Bottom of the lowest band, from local energies, in a base-centred orthorhombic lattice with space group Ama2

A particle in the infinite continuum has H = −∇² + V, where

V = −2.5 C₁ + 3 C₂ − 6 C₃
C₁ = cos y cos z
C₂ = cos y sin z
C₃ = sin x sin y sin z

The coordinates are the phases bᵢ·r of the conventional cell's reciprocal basis, so ∇² = ∂x² + 1.5∂y² + 2∂z², with energies in units of ħ²b₁²/2m. Reciprocal vectors G = (h, j, l) have integer entries with j + l even, and |G|² = h² + 1.5j² + 2l². Bound the least energy E₀, which is measured from V's mean.

Bounds are rounded outwards (lower ones down, upper ones up). Percentages come from the printed numbers.

Term by term V ≥ −(2.5×1 + 3×1 + 6×1) = −11.5, and subdividing the cell proves V ≥ v = −6.82. To improve on E₀ ≥ −6.82, write H = (∇ + ∇S)†·(∇ + ∇S) + ε, with S real and periodic. Here ε = V + ∇²S − |∇S|² is the local energy of exp(−S). The first term is nonnegative and annihilates exp(−S), so min ε ≤ E₀ ≤ max ε (Barta).

Build S from C₁, C₂ and C₃. Each symmetrized wave C below has −∇²C = tC, so its coefficient in ∇Cᵢ·∇Cⱼ is that in CᵢCⱼ times (tᵢ + tⱼ − t)/2.

wave | t | size at most
C₁ | 3.5 | 1
C₂ | 3.5 | 1
C₃ | 4.5 | 1
C₄ = cos 2x | 4 | 1
C₅ = cos 2y | 6 | 1
C₆ = sin x sin 2y | 7 | 1
C₇ = cos 2z | 8 | 1
C₈ = sin 2z | 8 | 1
C₉ = cos 2x cos 2y | 10 | 1
C₁₀ = cos 2x cos 2z | 12 | 1
C₁₁ = cos 2y cos 2z | 14 | 1
C₁₂ = cos 2y sin 2z | 14 | 1
C₁₃ = sin x sin 2y cos 2z | 15 | 1
C₁₄ = sin x sin 2y sin 2z | 15 | 1
C₁₅ = cos 2x cos 2y cos 2z | 18 | 1

C₁² = 1/4 + (1/4) C₅ + (1/4) C₇ + (1/4) C₁₁, so |∇C₁|² = 7/8 + (1/8) C₅ − (1/8) C₇ − (7/8) C₁₁
C₁C₂ = (1/4) C₈ + (1/4) C₁₂, so ∇C₁·∇C₂ = −(1/8) C₈ − (7/8) C₁₂
C₁C₃ = (1/4) C₁₄, so ∇C₁·∇C₃ = −(7/8) C₁₄
C₂² = 1/4 + (1/4) C₅ − (1/4) C₇ − (1/4) C₁₁, so |∇C₂|² = 7/8 + (1/8) C₅ + (1/8) C₇ + (7/8) C₁₁
C₂C₃ = (1/4) C₆ − (1/4) C₁₃, so ∇C₂·∇C₃ = (1/8) C₆ + (7/8) C₁₃
C₃² = 1/8 − (1/8) C₄ − (1/8) C₅ − (1/8) C₇ + (1/8) C₉ + (1/8) C₁₀ + (1/8) C₁₁ − (1/8) C₁₅, so |∇C₃|² = 9/16 − (5/16) C₄ − (3/16) C₅ − (1/16) C₇ − (1/16) C₉ − (3/16) C₁₀ − (5/16) C₁₁ + (9/16) C₁₅

For S = s₁C₁ + s₂C₂ + s₃C₃, ε has mean −0.875 s₁² − 0.875 s₂² − 0.5625 s₃², and its terms include C₁ times −2.5 − 3.5 s₁, C₂ times 3 − 3.5 s₂ and C₃ times −6 − 4.5 s₃.

The coefficients −5/7, 6/7 and −4/3 would make ∇²S cancel V. Tuned for a term-by-term estimate, S = −0.52 C₁ + 0.66 C₂ − 0.68 C₃ gives
ε = −0.87785 − 0.68 C₁ + 0.69 C₂ − 2.94 C₃ + 0.1445 C₄ − 0.00155 C₅ + 0.1122 C₆ + 0.00825 C₇ − 0.0858 C₈ + 0.0289 C₉ + 0.0867 C₁₀ − 0.00005 C₁₁ − 0.6006 C₁₂ + 0.7854 C₁₃ + 0.6188 C₁₄ − 0.2601 C₁₅.
The waves add up to at most 7.043 in size, so E₀ ≥ −7.93, which is no better than v.

Tuned for the true minimum, S = −0.39 C₁ + 0.46 C₂ − 0.85 C₃ gives
ε = −0.72464375 − 1.135 C₁ + 1.39 C₂ − 2.175 C₃ + 0.22578125 C₄ + 0.09000625 C₅ + 0.09775 C₆ + 0.03771875 C₇ − 0.04485 C₈ + 0.04515625 C₉ + 0.13546875 C₁₀ + 0.17371875 C₁₁ − 0.31395 C₁₂ + 0.68425 C₁₃ + 0.580125 C₁₄ − 0.40640625 C₁₅.
At (π/2, 0, 3π/2), ε ≈ −2.78, and subdivision proves −3.00 ≤ ε ≤ 2.7 everywhere.

Since min ε is concave in S, it can be maximized numerically, and then proved by subdivision. The listed waves join S in order of their terms' sizes in the last ε above. The shortfall is measured from the upper end of −1.780 ≤ E₀ ≤ −1.779, which Ritz's method and a Schur complement give in 593 fully symmetric functions (the ground state is positive, so it has that symmetry).

waves in S | rounded coefficients of C₁, C₂, C₃ | E₀ ≥ | relative shortfall | time
C₁, C₂ and C₃ | −0.39, 0.46, −0.86 | −3.00 | 69% | 0.1 s
+ C₁₃, C₁₄ | −0.27, 0.60, −0.93 | −2.83 | 59% | 0.2 s
+ C₄, C₁₂, C₁₅ | −0.49, 0.64, −1.0 | −2.27 | 28% | 1.7 s
+ C₅, C₆, C₇, C₈, C₉, C₁₀, C₁₁ | −0.46, 0.65, −1.1 | −2.11 | 19% | 3.9 s
+ 15 more from the previous row's ε | −0.54, 0.70, −1.2 | −1.95 | 9.6% | 1.1 s

Add one wave to C₁, C₂ and C₃ and optimize again, for six of the twelve others. C₄ with a rounded coefficient of 0.10 gives E₀ ≥ −2.63 (removing 30% of the shortfall), C₁₁ with 0.026 gives −2.90 (8.2%), C₁₂ with −0.014 gives −2.96 (3.3%), C₁₃ with 0.059 gives −2.84 (13%) and C₁₅ with −0.022 gives −2.91 (7.4%). C₁₄ removes little or nothing.

Second-order perturbation theory gives −2.5²×(1/4)/3.5 − 3²×(1/4)/3.5 − 6²×(1/8)/4.5 ≈ −2.089, which is provably too low, by about 17% of |E₀|.